Three protons and four neutrons in the 0f7/2 shell with a schematic force: bounds on the lowest I = 23/2, T = 1/2 level

Three protons and four neutrons occupy one j = 7/2 orbit, a finite basis of 16 states. In MeV,
H = −3 n₀ − 2 n₁ + 2 n₂ + 3 n₃ − n₄ + n₅ + 2 n₆ + 3 n₇,
where n_J counts the pairs of angular momentum J = 0, …, 7 (isospin 1 for even J, 0 for odd). Bound E, the lowest of the six levels with total spin I = 23/2 and isospin T = 1/2.

Bounds are rounded outwards (lower ones down, upper ones up), and the certificate's collected terms down. Gaps and percentages come from the printed numbers.

⟨H⟩ depends only on the mean n_J ≥ 0, so minimizing it under any conditions that every state obeys bounds E from below. There are 7·6/2 = 21 pairs, so E ≥ 21·(−3) = −63. Written as a sum over pairs, T² fixes Y = n₀ + n₂ + n₄ + n₆ at T(T + 1)/2 + 3·7·5/8 = 27/2. Likewise I² fixes X = 2 n₁ + 6 n₂ + 12 n₃ + 20 n₄ + 30 n₅ + 42 n₆ + 56 n₇ at I(I + 1) + 7·5·j(j + 1) = 575/4 + 2205/4 = 695. These sum rules give 9.68, at n₄ = 146/11, n₆ = 5/22 and n₇ = 15/2.

The square of the rank-k multipole operator (k = 2, …, 7) can't be negative. Recoupled into pairs, it is G_k = 7 + 2 Σ R_k(J) n_J ≥ 0, with R_k(J) = −8(−1)^J{7/2 7/2 J; 7/2 7/2 k} (a 6j symbol). The isovector one (k ≥ 1) is G′_k = 21 + 2 (Σ_(J even) − 3 Σ_(J odd)) R_k(J) n_J ≥ 0. The SO(5) quasi-spin Casimir gives n₀ = [(7 − v)(15 − v)/4 + t(t + 1) − 3/4]/8 at seniority v and reduced isospin t. State counting allows (v, t) = (5, 3/2), (5, 1/2) and (7, 1/2), with n₀ = 1, 5/8 and 0, so n₀ ≤ 1.

Of these 14 inequalities the minimum violates four. Each step imposes the violated one that raises the bound most. Bounds come from the unrounded minima.
1. G₅ = 7 − (6006 n₀ + 286 n₁ − 3146 n₂ + 78 n₃ + 2678 n₄ − 2178 n₅ + 742 n₆ − 98 n₇)/3003 is −4.65 there. Imposing G₅ ≥ 0 gives E ≥ 14.61, at n₄ ≈ 9.50, n₅ ≈ 3.20, n₆ ≈ 4.00 and n₇ ≈ 4.30. In its place, G′₁ (which was −24) would give 13.73, G′₂ (which was −9.0) would give 12.02 and G₆ (which was −1.8) would give 10.09.
2. G₂ = 7 + (210 n₀ + 170 n₁ + 98 n₂ + 10 n₃ − 70 n₄ − 110 n₅ − 70 n₆ + 98 n₇)/105 is −1.3 there. Imposing G₂ ≥ 0 gives E ≥ 15.02, at n₁ ≈ 0.499, n₄ ≈ 8.86, n₅ ≈ 2.70, n₆ ≈ 4.64 and n₇ ≈ 4.30. In its place, G′₁ (which was −2.4) would give 14.90.
Now all 14 hold. For a certificate, subtract the conditions with rounded multipliers, collect terms, and give all 21 pairs the lowest coefficient:
H ≥ H − 1.48 G₅ − 0.3068 G₂ − 1.207 (Y − 27/2) − 0.09298 (X − 695)
≥ 68.4080 − 1.8606 n₀ − 2.5418 n₁ − 1.6018 n₂ + 1.8934 n₃ − 2.5423 n₄ − 2.5414 n₅ − 2.5420 n₆ − 2.5416 n₇
≥ 68.4080 − 21·2.5423 ≥ 15.01. The unrounded certificate, which isn't printed, proves the stronger 15.02.
Leaving out one group at a time, the linear program falls to 14.47 without the odd-rank G_k and to 14.90 without the even-rank G_k, and can spare seniority or the G′_k.

Trial states in this sector bound E from above. One of greatest G₂, with n_J ≈ 0.61, 0.60, 2.49, 0.81, 3.16, 1.52, 7.25, 4.57, gives E ≤ 30.95. The best I = 23/2, T = 1/2 vector in 19 determinants (10 ms), with n_J ≈ 0.59, 0.60, 1.22, 0.48, 4.67, 2.57, 7.03, 3.84, gives E ≤ 24.41. The best vector's excess of 9.40 MeV over 15.01 comes from the certificate's terms (multiplier times value in the unrounded state), led by 1.48·3.13 for G₅ (49%), 4.4357·0.484 for n₃ (23%), 0.9405·1.22 for n₂ (12%), 0.3068·3.42 for G₂ (11%) and 0.6817·0.587 for n₀ (4%). The other 1% is rounding and smaller terms.

For O of the form a†a†a† (T1) or a†a†a (T2), the three-body terms of O†O + OO† ≥ 0 cancel, which leaves 37 matrix conditions on the n_J, of size ≤ 8. Step 2 violates 14, above all T2 at rank 7/2 and isospin 1/2. That one implies −n₀ + 39 n₁ + 102 n₂ + 75 n₃ − 42 n₄ + 35 n₅ + 11 n₇ ≥ 0, where step 2 has −211, and this cut alone gives 18.09. With all 37, a minimum (uncertified) has n_J ≈ 0.59, 0.77, 0.84, 0.26, 5.11, 2.75, 6.97, 3.71.
conditions | E ≥ | gap | time
sum rules | 9.68 | 246% | <1 ms
linear program | 15.02 | 157% | 2 ms
+ T1 | 20.82 | 60% | 30 ms
+ T2 | 21.86 | 43% | 70 ms
Gaps to the upper bound are shares of the 6 MeV spread of the pair energies. So 21.86 ≤ E ≤ 24.41 MeV, with the lower bound from the T2 row, whose own certificate isn't printed.

For 7 nucleons and I = 23/2, each isospin has its own value of Y, and so its own two lower bounds and upper bound:
T | levels | linear program | + T1, T2 | E ≤
1/2 | 6 | 15.02 | 21.86 | 24.41
3/2 | 3 | 17.00 | 23.13 | 26.76
The best trial state has T = 1/2, but these figures don't exclude T = 3/2 as the lowest.